Weighted clusters for the mixed-spin (1/2, 1) XXZ model on a bond-depleted simple cubic lattice, J = (1, 1), Δ = −0.25

Spins 1/2 (A sites) and 1 (B sites) sit on an infinite simple cubic lattice with 1/3 of its bonds removed. Its 3D cell has two sites (A, B), and A(1,0,0) is A shifted by (1,0,0) cells. Each cell's four bonds form two symmetry classes:
class 1, J₁ = 1: A–A(1,0,0), A–A(0,1,0) (making sheets)
class 2, J₂ = 1: A–B, A–B(0,0,−1) (making chains)
H = Σ J (SˣᵢSˣⱼ + SʸᵢSʸⱼ + Δ SᶻᵢSᶻⱼ) counts each bond once, with Δ = −0.25 and ħ = 1. Bound the ground-state energy per site, e.

Bounds are rounded outwards (lower ones down, upper ones up), and the levels in the term-by-term sum down. Unless stated otherwise, gaps and percentages come from the printed numbers.

Let t₁, t₂ be the means of ⟨SˣSˣ + SʸSʸ⟩ over each class and z₁, z₂ those of ⟨SᶻSᶻ⟩ over each class. Then e = t₁ + t₂ − 0.25 z₁ − 0.25 z₂. One bond splits by its total Sᶻ, with levels −0.4375, 0.5625, −0.0625 in class 1; 0.0625 ± √(129/256), −0.125 in class 2. Term by term, e ≥ −0.4375 − 0.6474 = −1.0849.

Any state bounds e from above. These repeat a unit along the given cell vectors, perhaps with commuting or disjoint gates on top, so that interval arithmetic can evaluate them on the infinite lattice.
optimized unit | repeated by | e ≤
four unentangled spins | (1,1,0) (1,−1,0) (0,0,1) | −0.75 + 10⁻⁶
four spins with 8 commuting gates exp(−iθSᶻSᶻ), one a bond, in local axes | (1,1,0) (1,−1,0) (0,0,1) | −0.7722
one 12-site and one 4-site cluster | (2,0,0) (0,2,1) (0,2,−1) | −0.7658
one 8-site cluster joined by one 4-site and one 3-site gate | (2,0,0) (1,1,1) (0,2,0) | −0.7721

For Anderson's cluster bound, spread one cell's total couplings, 2 for t₁, 2 for t₂, −0.5 for z₁ and −0.5 for z₂, over the matching terms in a cluster, to make an operator W. Averaged over its symmetry copies, ⟨W⟩ = 2e in the ground state, so e ≥ λ/2 for its lowest eigenvalue λ. The weights can be tuned, and other terms added with weights that cancel over equivalent places, since neither changes that average. These are six of 34 clusters tried with tuned weights, each the best trade-off of bound and simplicity in its size range, except V, picked as a weaker contrast:
I, A with three of its six neighbours: A, A(−1,0,0), B, B(0,0,−1)
II, A with five of its six neighbours: A, A(−1,0,0), A(0,1,0), A(0,−1,0), B, B(0,0,−1)
III, B with its two neighbours and five further sites: B, A, A(0,0,1), B(0,0,−1), A(1,0,0), A(−1,0,0), A(0,1,0), A(0,−1,0)
IV, B with its two neighbours and seven further sites: B, A, A(0,0,1), B(0,0,−1), B(0,0,1), A(1,0,0), A(−1,0,0), A(0,1,0), A(0,−1,0), A(0,0,−1)
V, a class-2 bond with five of its six neighbours and four further sites: A, B, A(0,0,1), A(1,0,0), A(−1,0,0), A(0,1,0), A(0,−1,0), A(2,0,0), A(−2,0,0), A(0,2,0), A(0,−2,0)
VI, A with its six neighbours and six further sites: A, B, B(0,0,−1), A(0,0,1), A(0,0,−1), A(1,0,0), A(−1,0,0), A(0,1,0), A(0,−1,0), A(1,1,0), A(1,−1,0), A(−1,1,0), A(−1,−1,0)

The table has certified lower bounds on e, with the number of free weights in brackets. The gap is from a row's best bound to the best trial state's energy, relative to that energy's magnitude, 0.7722.
cluster | sites | bonds by class | equal weights | tuned weights | added one- and two-site terms | added three-site terms | gap | seconds
I | 4 | 1+2 | −0.8691 | none free | none free | none free | 13% | <0.1
II | 6 | 3+2 | −0.8317 | −0.8317 (2) | −0.8317 (4) | −0.8317 (8) | 7.7% | 0.4
III | 8 | 4+3 | −0.8327 | −0.8182 (4) | −0.8177 (7) | −0.8177 (17) | 5.9% | 0.9
IV | 10 | 4+5 | −0.8268 | −0.8087 (8) | −0.8073 (23) | −0.8073 (63) | 4.5% | 4
V | 11 | 8+2 | −0.9004 | −0.8418 (4) | −0.8319 (6) | none free | 7.7% | 2
VI | 13 | 12+4 | −0.8450 | −0.8074 (4) | −0.8028 (8) | not run | 4.0% | 6
On VI, tuned weights close 52% of the gap from −0.8450 and added one- and two-site terms 6.3%. The 10 sites of IV beat the 11 of V by 0.0246.

Number the sites of IV from 1 to 10. Each row's terms share its weight evenly.
for | terms | equal weight | mean in a ground state of that W | tuned weight
t₁ | 2–6, 2–7, 2–8, 2–9 | 2 | −0.283 | 2
t₂ | 1–2 | 0.4 | −0.519 | 0.79
t₂ | 1–3 | 0.4 | −0.569 | 0.4
t₂ | 2–4 | 0.4 | −0.510 | 0.52
t₂ | 3–5 | 0.4 | −0.619 | 0.17
t₂ | 4–10 | 0.4 | −0.665 | 0.12
z₁ | 2–6, 2–7, 2–8, 2–9 | −0.5 | −0.035 | −0.5
z₂ | 1–2 | −0.1 | −0.045 | −0.17
z₂ | 1–3 | −0.1 | −0.091 | −0.25
z₂ | 2–4 | −0.1 | −0.045 | 0.08
z₂ | 3–5 | −0.1 | −0.126 | −0.09
z₂ | 4–10 | −0.1 | −0.182 | −0.07
Equal weights let t₂ be −0.665 on 4–10 but −0.510 on the equivalent 2–4. Tuning gives these two terms the weights 0.12 and 0.52, and both means become −0.562 in a mixture of the tuned W's lowest states. For total Sᶻ = 1/2, 3/2, 5/2, 7/2, 9/2, W's lowest levels are −1.6173, −1.5927, −1.5375, −1.4394, −1.2791, and no other sector goes below the least of them. With these rounded weights, interval Cholesky factorization proves W ≥ −1.6174, so e ≥ −0.8087.

That optimum still tells apart operators that the lattice makes equivalent. Added terms equalize the sets (a) and (b) in turn, each the best of up to four tried, using four of the 15 further free weights.
set | added terms | mean just before its turn | weight
(a) | SˣSˣ + SʸSʸ on 1–10 | −0.508 | −0.07
(a) | SˣSˣ + SʸSʸ on 2–5 | −0.468 | 0.19
(a) | SˣSˣ + SʸSʸ on 3–4 | −0.507 | −0.12
(b) | Sᶻ₁Sᶻ₁₀ | −0.005 | 0.04
(b) | Sᶻ₂Sᶻ₅ | −0.013 | −0.13
(b) | Sᶻ₃Sᶻ₄ | −0.006 | 0.09
The twelve earlier weights are now 2, 0.78, 0.28, 0.71, −0.01, 0.24, −0.5, −0.09, −0.22, −0.02, 0.02, −0.19. With this rounding, W ≥ −1.6147, so e ≥ −0.8074, a gain of 0.0013. With unrounded weights, the two steps bring 82% and 18% of the gain. The table's −0.8073 comes from a separate certificate, with all 23 free weights tuned to seven decimals.

The best lower bound is the table's entry for VI with added one- and two-site terms, whose certificate isn't printed. So −0.8028 ≤ e ≤ −0.7722, which is 0.0222 to 0.0528 below the unentangled state's −0.75. Quantum Monte Carlo on 1200 sites at temperature 1/20 gives an uncertified −0.7766 ± 0.0002, 86% of the way from the lower bound to the upper.
uncertified mean | optimum of cluster VI | best trial state | difference × coefficient in e
t₁ | −0.2631 | −0.2524 | 0.0107
t₂ | −0.5614 | −0.5345 | 0.0269
z₁ | −0.0201 | −0.0129 | −0.0018
z₂ | −0.0668 | −0.0457 | −0.0053
The last column adds up to 0.0305, which differs from cluster VI's gap of 0.0306 owing to rounding.

Retuning cluster IV, without added terms, at other values of Δ gives these bounds, beside its uncertified means:
Δ | e ≥ | t₁ | t₂ | z₁ | z₂
−0.85 | −0.7595 | −0.27 | −0.55 | −0.02 | −0.05
−0.65 | −0.7740 | −0.27 | −0.55 | −0.02 | −0.06
−0.45 | −0.7905 | −0.27 | −0.56 | −0.02 | −0.06
−0.05 | −0.8284 | −0.27 | −0.56 | −0.02 | −0.08
0.15 | −0.8494 | −0.27 | −0.57 | −0.02 | −0.09
0.55 | −0.8955 | −0.26 | −0.57 | −0.02 | −0.10
Used as a trial state at another Δ, the original ground state has energy e + (z₁ + z₂)(Δ + 0.25), which can't be below that row's bound. Since e ≤ −0.7722, Δ = 0.55 gives z₁ + z₂ ≥ (−0.8955 + 0.7722)/0.8 ≥ −0.155 and Δ = −0.85 gives z₁ + z₂ ≤ (−0.7595 + 0.7722)/(−0.6) ≤ −0.021.